Temple's bound for HeH₈⁹⁺ as a centred tetrahedron with a larger concentric inverted tetrahedron

Nucleus 1 (charge 2) is at the origin; nuclei 2–5 (charge 1) are 2 from the origin along (1,1,1), (1,−1,−1), (−1,1,−1) and (−1,−1,1); nuclei 6–9 (charge 1) are 3 from the origin along (−1,−1,−1), (−1,1,1), (1,−1,1) and (1,1,−1). They are held fixed. An electron in ℝ³, at distances r₁, …, r₉ from them, has H = −½Δ − 2/r₁ − 1/r₂ − … − 1/r₉ in atomic units. We enclose its ground energy E from a trial function's mean ⟨H⟩ and variance σ².

Bounds are rounded outwards (lower ones down, upper ones up), and gaps come from the printed numbers. Each basis's ⟨H⟩ and Eckart's numerator are rounded up, and ρ and Eckart's denominator down.

The point group Td makes the sites within {2–5} and {6–9} equivalent. The distances, which the sums use unrounded, are
site | to 1 | to 2–5 | to 6–9 | others' charge/distance, summed | ⟨H⟩ in its 1s orbital
1 | – | 2 (×4) | 3 (×4) | 3.33 | −5.33
2 | 2 | 3.27 (×3) | 3 (×3), 5 | 3.12 | −3.55
6 | 3 | 3 (×3), 5 | 4.90 (×3) | 2.48 | −2.96

The ground state has no node, so the group leaves it unchanged, and all trial functions below are invariant too. If ρ is at most the next level of that symmetry, then ⟨(H−E)(H−ρ)⟩ ≥ 0, so E ≥ ⟨H⟩ − σ²/(ρ − ⟨H⟩) once ⟨H⟩ < ρ. Birman–Schwinger with N Sturmian shells on each of the 9 sites and a bounded tail certifies these floors under the first three such levels:
N | lowest | second | third | time
2 | −10.9 | −8.01 | −8.00 | 30 ms
4 | −6.61 | −4.37 | −3.96 | 30 ms
6 | −5.65 | −3.78 | −3.04 | 30 ms
8 | −5.46 | −3.63 | −2.85 | 60 ms
12 | −5.37 | −3.57 | −2.80 | 0.2 s
20 | −5.343 | −3.551 | −2.779 | 4.3 s
So take ρ = −3.56.

As a first trial function u, add up
3e^(−0.4r₁²) + 10e^(−2r₁²) + 8e^(−12r₁²).
With T = −½Δ and V = T − H, normalized u has ⟨T⟩ = 1.92, ⟨V⟩ = 7.22, ‖Tu‖² = 14.22, 2⟨Tu,Vu⟩ = 48.75 and ⟨V²⟩ = 66.37. So ⟨H⟩ is in [−5.31, −5.30] and σ² = ‖Hu‖² − ⟨H⟩² ≈ 14.22 − 48.75 + 66.37 − 28.14, from unrounded integrals, is at most 3.70, which gives E ≥ −5.31 − 3.70/1.74 ≥ −7.44.

Now give each site Gaussians with exponents 0.1×2.5ʲ, j = 0–31 for s, 1–10 for p, 1–6 for d and 2–4 for f, and keep their combinations of that symmetry; the interval integrals take 37 s. Temple uses the Ritz vector, and Lehmann's bound is Temple's maximized over the basis, which grows in j or in angular momentum, whichever gives the smaller σ². The split is the percentage of σ² within 0.06 of a site, from 0.06 to 0.6, and beyond 0.6 (uncertified).
basis | size | ⟨H⟩ | σ² ≤ | split | Temple | Lehmann | its gap/(−E)
s, j≤3 | 12 | −5.161 | 4.14 | 40/53/7 | −7.75 | −5.80 | 12%
s, j≤6 | 21 | −5.328 | 2.89 | 88/12/<1 | −6.97 | −5.59 | 4.9%
s, j≤10 | 33 | −5.3333 | 0.577 | 98/1/1 | −5.659 | −5.432 | 1.9%
s, j≤15 | 48 | −5.3333 | 0.0659 | 92/3/5 | −5.371 | −5.363 | 0.56%
s, j≤20 | 63 | −5.33336 | 0.0120 | 53/18/29 | −5.3402 | −5.3396 | 0.12%
s, j≤25 | 78 | −5.33336 | 0.00655 | 14/33/53 | −5.3371 | −5.3363 | 0.055%
sp, j≤25 | 98 | −5.33392 | 0.00231 | 31/15/54 | −5.3353 | −5.3351 | 0.022%
spd, j≤25 | 110 | −5.334031 | 0.00115 | 56/8/36 | −5.33468 | −5.33461 | 0.011%
spd, j≤31 | 128 | −5.334031 | 0.000574 | 13/16/71 | −5.33436 | −5.33429 | 0.0049%
spdf, j≤31 | 143 | −5.3340613 | 0.000140 | 38/21/41 | −5.334141 | −5.334117 | 0.0010%
In the last row Temple's bound is 0.000140/1.77 ≈ 7.9×10⁻⁵ under ⟨H⟩, and beats the Sturmian floor −5.343.

Raising the top exponent from 954 to 93132 divides σ² by 8.8 and lifts Temple's bound by 0.29, while the unrounded ⟨H⟩ moves by 2×10⁻⁵. A missing cusp costs variance in proportion to (charge × ψ)² at the site. The best ψ has |ψ| = 1.6 at {1}, |ψ| = 0.056 at {2–5} and |ψ| = 0.0055 at {6–9}, which, counting every site, predicts shares of 100%, <1% and <1%; within 0.06 of the sites, the row s, j≤10 has 100%, <1% and <1%. In the row s, j≤6, Lehmann's vector cuts Temple's error, measured from −5.3340613, 6.4-fold although only 34% of it is the wanted state; 66% is the last row's second Ritz state, at −3.54.

Leaving out some of the 143 functions moves the two unrounded bounds as follows:
left out | ⟨H⟩ rises by | Lehmann falls by
j>10 | 2.3×10⁻⁵ | 0.070
exponents up to 0.25 | 9.0×10⁻⁶ | 1.3×10⁻⁵
p | 0.00019 | 0.00073
d | 4.0×10⁻⁵ | 0.00024
f | 3.0×10⁻⁵ | 0.00017
those on {1} | 0.40 | 0.12
those on {2–5} | 0.0010 | 0.0016
those on {6–9} | 4.0×10⁻⁵ | 6.7×10⁻⁵

The second level's floor from N = 2, −8.01, is under E itself and can't serve as ρ. With ρ = −4.37 from N = 4, Temple's last gap would be 0.00015 in place of 7.9×10⁻⁵. Lehmann's method with two levels under ρ = −2.78 gives E ≥ −5.334100. Its floor for the second level of this symmetry, with the second Ritz value, puts that level in [−3.545071, −3.544985], which is [1.78899, 1.78912] above E. By Eckart's inequality, at most (⟨H⟩ − E)/(ρ − E) ≤ 3.9×10⁻⁵/1.77 ≤ 2.3×10⁻⁵ of the last Ritz vector's squared norm lies outside the true state. Altogether −5.3341 ≤ E ≤ −5.3340613.